Four protons and six neutrons in the 0g9/2 shell with J = 0 and J = 9 pairing: bounds on the lowest I = 9, T = 1 level

Four protons and six neutrons occupy one j = 9/2 orbit, a finite basis of 20 states, as in the simplest model of ⁹⁰Ru on a ⁸⁰Zr core. In MeV,
H = −n₀ − 0.5 n₉,
where n_J counts the pairs of angular momentum J = 0, …, 9 (isospin 1 for even J, 0 for odd). Bound E, the lowest of the 129 levels with total spin I = 9 and isospin T = 1.

Bounds are rounded outwards (lower ones down, upper ones up), and the certificate's collected terms down. Gaps and percentages come from the printed numbers.

⟨H⟩ depends only on the mean n_J ≥ 0, so minimizing it under any conditions that every state obeys bounds E from below. There are 10·9/2 = 45 pairs, so E ≥ 45·(−1) = −45. Written as a sum over pairs, T² fixes Y = n₀ + n₂ + n₄ + n₆ + n₈ at T(T + 1)/2 + 3·10·8/8 = 31. Likewise I² fixes X = 2 n₁ + 6 n₂ + 12 n₃ + 20 n₄ + 30 n₅ + 42 n₆ + 56 n₇ + 72 n₈ + 90 n₉ at I(I + 1) + 10·8·j(j + 1) = 90 + 1980 = 2070. These sum rules give −26.75, at n₀ = 79/4, n₈ = 45/4 and n₉ = 14.

The square of the rank-k multipole operator (k = 2, …, 9) can't be negative. Recoupled into pairs, it is G_k = 10 + 2 Σ R_k(J) n_J ≥ 0, with R_k(J) = −10(−1)^J{9/2 9/2 J; 9/2 9/2 k} (a 6j symbol). The isovector one (k ≥ 1) is G′_k = 30 + 2 (Σ_(J even) − 3 Σ_(J odd)) R_k(J) n_J ≥ 0. The SO(5) quasi-spin Casimir gives n₀ = [(10 − v)(16 − v)/4 + t(t + 1) − 2]/10 at seniority v and reduced isospin t. State counting allows (v, t) = (4, 2), (4, 1), (4, 0), (6, 2) and (6, 1), with n₀ = 11/5, 9/5, 8/5, 7/5 and 1, and two more, down to 1/5, so 1/5 ≤ n₀ ≤ 11/5.

Of these 19 inequalities the minimum violates ten. Each step imposes the violated one that raises the bound most. Only the closest runners-up are named, and bounds come from the unrounded minima.
1. Imposing n₀ ≤ 11/5 gives E ≥ −9.20, at n₀ = 11/5, n₄ = 999/55, n₆ = 117/11 and n₉ = 14. In its place, G₅ (which was −34) would give −14.15, G₉ (which was −30) would give −14.30 and G′₃ (which was −45) would give −16.46.
2. G′₁ = 30 − (198 n₀ − 570 n₁ + 174 n₂ − 450 n₃ + 118 n₄ − 234 n₅ + 30 n₆ + 78 n₇ − 90 n₈ + 486 n₉)/99 is −68 there. Imposing G′₁ ≥ 0 gives E ≥ −6.81, at n₀ = 11/5, n₁ = 153/32, n₂ ≈ 12.77, n₈ ≈ 16.03 and n₉ = 295/32. In its place, G₇ (which was −9.8) would give no gain, G₈ (which was −3.2) would give no gain and G′₂ (which was −21) would give no gain.
3. G′₂ = 30 + (66 n₀ − 174 n₁ + 43 n₂ − 69 n₃ + n₄ + 57 n₅ − 32 n₆ + 96 n₇ − 12 n₈ − 108 n₉)/33 is −10.2 there. Imposing G′₂ ≥ 0 gives E ≥ −6.62, at n₀ = 11/5, n₁ ≈ 1.73, n₂ ≈ 12.77, n₃ ≈ 3.44, n₈ ≈ 16.03 and n₉ ≈ 8.83. In its place, G₃ (which was −21) would give no gain.
4. G₉ = 10 − (92378 n₀ − 75582 n₁ + 50388 n₂ − 27132 n₃ + 11628 n₄ − 3876 n₅ + 969 n₆ − 171 n₇ + 19 n₈ − n₉)/46189 is −3.5 there. Imposing G₉ ≥ 0 gives E ≥ −6.45, at n₀ = 11/5, n₁ ≈ 3.23, n₂ ≈ 9.06, n₄ ≈ 4.71, n₅ ≈ 2.28, n₈ ≈ 15.03 and n₉ ≈ 8.49. In its place, G₃ (which was −16) would give −6.46.
5. G₃ = 10 − (6006 n₀ + 4550 n₁ + 2093 n₂ − 555 n₃ − 2429 n₄ − 2709 n₅ − 1120 n₆ + 1568 n₇ + 2940 n₈ − 1764 n₉)/3003 is −9.5 there. Imposing G₃ ≥ 0 gives E ≥ −6.44, at n₀ = 11/5, n₁ ≈ 0.386, n₂ ≈ 6.18, n₃ ≈ 4.36, n₄ ≈ 8.36, n₅ ≈ 0.783, n₈ ≈ 14.26 and n₉ ≈ 8.47. In its place, G′₉ (which was −1.9) would give −6.45.
6. G₄ = 10 + (2574 n₀ + 1534 n₁ + 39 n₂ − 1041 n₃ − 1051 n₄ − 51 n₅ + 984 n₆ + 664 n₇ − 1116 n₈ + 324 n₉)/1287 is −5.6 there. Imposing G₄ ≥ 0 gives E ≥ −6.39, at n₀ = 11/5, n₁ ≈ 0.621, n₂ ≈ 6.62, n₃ ≈ 3.61, n₄ ≈ 6.23, n₅ ≈ 1.40, n₆ ≈ 2.73, n₈ ≈ 13.22 and n₉ ≈ 8.36. In its place, G′₃ (which was −3.6) would give −6.40.
7. G′₃ = 30 − (6006 n₀ − 13650 n₁ + 2093 n₂ + 1665 n₃ − 2429 n₄ + 8127 n₅ − 1120 n₆ − 4704 n₇ + 2940 n₈ + 5292 n₉)/3003 is −3.6 there. Imposing G′₃ ≥ 0 gives E ≥ −6.36, at n₀ = 11/5, n₁ ≈ 1.41, n₂ ≈ 6.02, n₃ ≈ 2.25, n₄ ≈ 7.54, n₅ ≈ 2.03, n₆ ≈ 1.79, n₈ ≈ 13.45 and n₉ ≈ 8.32.
Now all 19 hold, and G₉ is no longer tight. For a certificate, subtract the conditions with rounded multipliers, collect terms, and give all 45 pairs the lowest coefficient:
H ≥ H − 1.007 (11/5 − n₀) − 0.04352 G′₁ − 0.02741 G′₂ − 0.01444 G₃ − 0.01018 G₄ − 0.005926 G′₃ − 0.1813 (Y − 31) + 0.0008408 (X − 2070)
≥ −0.8875 − 0.1218 n₀ − 0.1216 n₁ − 0.1216 n₂ − 0.1216 n₃ − 0.1217 n₄ − 0.1216 n₅ − 0.1216 n₆ − 0.0054 n₇ − 0.1216 n₈ − 0.1216 n₉
≥ −0.8875 − 45·0.1218 ≥ −6.37. The unrounded certificate, which isn't printed, proves the stronger −6.36.
Leaving out one group at a time, the linear program falls to −8.45 without the G′_k, to −7.79 without seniority, to −6.46 without the odd-rank G_k and to −6.40 without the even-rank G_k.

Trial states in this sector bound E from above. One of greatest G₂, with n_J ≈ 0.96, 1.16, 5.27, 1.81, 6.45, 2.26, 6.69, 2.61, 11.62, 6.15, gives E ≤ −4.03. The best I = 9, T = 1 vector in 1,096 determinants (0.1 s), with n_J ≈ 2.07, 0.94, 3.27, 1.72, 5.69, 2.51, 9.15, 3.50, 10.82, 5.33, gives E ≤ −4.73. The best vector's excess of 1.64 MeV over −6.37 comes from the certificate's terms (multiplier times value in the unrounded state), led by 0.04352·10.6 for G′₁ (28%), 0.1164·3.50 for n₇ (25%), 0.02741·14.3 for G′₂ (24%), 1.007·0.127 for (11/5 − n₀) (8%) and 0.01018·9.99 for G₄ (6%).

For O of the form a†a†a† (T1) or a†a†a (T2), the three-body terms of O†O + OO† ≥ 0 cancel, which leaves 49 matrix conditions on the n_J, of size ≤ 10. Step 7 violates 24, above all T2 at rank 5/2 and isospin 1/2. That one implies 9 n₀ + 24 n₁ + 16 n₂ − 7 n₃ + 11 n₄ − 13 n₅ + 28 n₆ + 117 n₇ − 31 n₈ − 27 n₉ ≥ 0, where step 7 has −401, and this cut alone gives −6.09. With all 49, a minimum (uncertified) has n_J ≈ 2.20, 1.16, 4.41, 1.97, 6.57, 1.83, 6.31, 2.25, 11.51, 6.80.
conditions | E ≥ | gap | time
sum rules | −26.75 | 1359% | <1 ms
linear program | −6.36 | 101% | 2 ms
+ T1 | −5.94 | 75% | 40 ms
+ T2 | −5.60 | 54% | 0.1 s
Gaps to the upper bound are shares of the 1.62 MeV of binding below −3.11, the mean energy of all T = 1 states. So −5.60 ≤ E ≤ −4.73 MeV, with the lower bound from the T2 row, whose own certificate isn't printed.

Adding ⟨H⟩ ≤ −4.73 and extremizing each n_J encloses its mean in the true lowest state.
J | linear program | + T1, T2
0 | 0.58 to 2.20 | 1.30 to 2.20
1 | 0.00 to 3.75 | 0.16 to 2.30
2 | 0.00 to 9.25 | 1.54 to 6.43
3 | 0.00 to 6.79 | 0.50 to 4.00
4 | 0.24 to 14.71 | 3.01 to 10.92
5 | 0.00 to 5.88 | 0.87 to 3.93
6 | 0.44 to 18.95 | 4.70 to 14.67
7 | 0.00 to 6.78 | 1.73 to 5.34
8 | 4.79 to 15.35 | 7.54 to 13.07
9 | 5.06 to 8.32 | 5.06 to 6.86
An average state of this isospin has n₀ = 31/45, so the lowest one has at least 1.8 times as many J = 0 pairs.